Young-diagram inequalities for the SU(3) zigzag ladder with unequal legs

For each n ∈ ℤ, the sites aₙ and bₙ have three states (colours), P swaps two sites, and

H = Σₙ [4 [P(aₙ, bₙ) + P(bₙ, aₙ₊₁)] + P(aₙ, aₙ₊₁) + 2 P(bₙ, bₙ₊₁)].

Bound the ground-state energy per cell, e, in exact rationals.

Bounds and percentage ranges are rounded outwards (lower ends down, upper ends up), but values after ≈ are rounded to the nearest. The gap and percentages come from the printed bounds.

Averaged over n, let x = ⟨P(aₙ, bₙ) + P(bₙ, aₙ₊₁)⟩/2, y = ⟨P(aₙ, aₙ₊₁)⟩ and z = ⟨P(bₙ, bₙ₊₁)⟩, so that e = 8x + y + 2z. A block here is two groups of sites, with one coupling inside each and one between them. The sum P(A) of all swaps in a group equals Σ(column − row) over the boxes of its Young diagram, which has at most three rows and is written by row lengths. The swaps across are P(A; B) = P(A ∪ B) − P(A) − P(B), and α⊗β → γ gives the diagrams of A, B and A ∪ B. A block's lowest level, averaged over its images under the lattice's symmetries, is a linear inequality on the means, and a linear program combines these.

Single bonds give x ≥ −1, y ≥ −1 and z ≥ −1, so e ≥ −8 − 1 − 2 = −11. Such blocks of three gain nothing in x, y and z alone.

Blocks of up to four sites:
- 2P(a₁, a₂; b₁) − P(a₁, a₂) is least for [11]⊗[1] → [111], at 2(−3 + 1) − (−1) = −3, tied with [2]⊗[1] → [21], so 4x − y ≥ −3.
- P(a₁, b₂; b₁, a₂) is least for [11]⊗[2] → [211], at −2 + 1 − 1 = −2, tied with [2]⊗[11] → [211] and [2]⊗[2] → [22], so 2x + y + z ≥ −2 (the last optimum had −4).
Then e = (4x − y) + 2(2x + y + z) ≥ −3 − 4 = −7. An optimal point is x = −3/4, y = 0, z = −1/2. Such blocks of five or six gain nothing in x, y and z alone.

All two-group blocks of up to six among seven consecutive sites (ordered a₁, b₁, a₂, …), with 9 unknowns, stay at −7.

From above, take products of antisymmetrized blocks. A swap is −1 inside one, and between blocks its mean is the chance of equal colours. Periods of 1, 2, 3 and 4 cells were searched.
- Single sites, repeated every three cells: give colour 1 to a₁, b₂, colour 2 to b₁, a₃ and colour 3 to a₂, b₃. Then x = 0, y = 0 and z = 0, so e ≤ 0.
- Pairs, repeated every two cells: antisymmetrize a₁b₁ in colours {1, 2} and a₂b₂ in colours {1, 3}. Then x = (−2×1 + 2×1/4)/4 = −3/8, y = 1/4 and z = 1/4, so e ≤ −9/4 = −2.25.
- Up to three sites, repeated every three cells: antisymmetrize a₁b₁a₂ in a singlet and b₂a₃b₃ in a singlet. Then x = (−4×1 + 2×1/3)/6 = −5/9, y = (−1 + 2×1/3)/3 = −1/9 and z = (2×1/3 − 1)/3 = −1/9, so e ≤ −43/9 ≈ −4.7778.

Numerically, weighted clusters of 9 sites certify e ≥ −5.986 (2 s), and a matrix-product state of bond dimension 32 certifies e ≤ −5.621 (2 s). The gap between the rational bounds −7 and −43/9 is 2.22, about 24% of the best upper bound's depth below the infinite-temperature energy of 11/3. By the numerical bounds, the rational lower bound's own error is 45 to 63% of that gap.

The matrix-product state has x = −0.6835, y = 0.0360 and z = −0.0945 (uncertified). Its excess over −7, which includes its own error, is the sum of each inequality's slack times its multiplier:

inequality | slack | multiplier | product
4x − y ≥ −3 | 0.2300 | 1 | 0.2300
2x + y + z ≥ −2 | 0.5745 | 2 | 1.1490

These products, from the rounded means, add up to 1.3790.

With coupling J on the z bonds, e = 8x + y + Jz. Other blocks then matter too:
- 2P(b₁, b₂; a₂) − P(b₁, b₂) is least for [11]⊗[1] → [111], at 2(−3 + 1) − (−1) = −3, tied with [2]⊗[1] → [21], so 4x − z ≥ −3.
- P(b₁, a₂, a₃, b₃; b₂) is least for [22]⊗[1] → [221], at −2 − 0 = −2, tied with [31]⊗[1] → [311], so x + z ≥ −1.

J | optimal x, y, z | e ≥
0 to 7 | −4/5, −1/5, −1/5 | −33/5 − (1/5)J
7 to 16 | 0, −1, −1 | −1 − J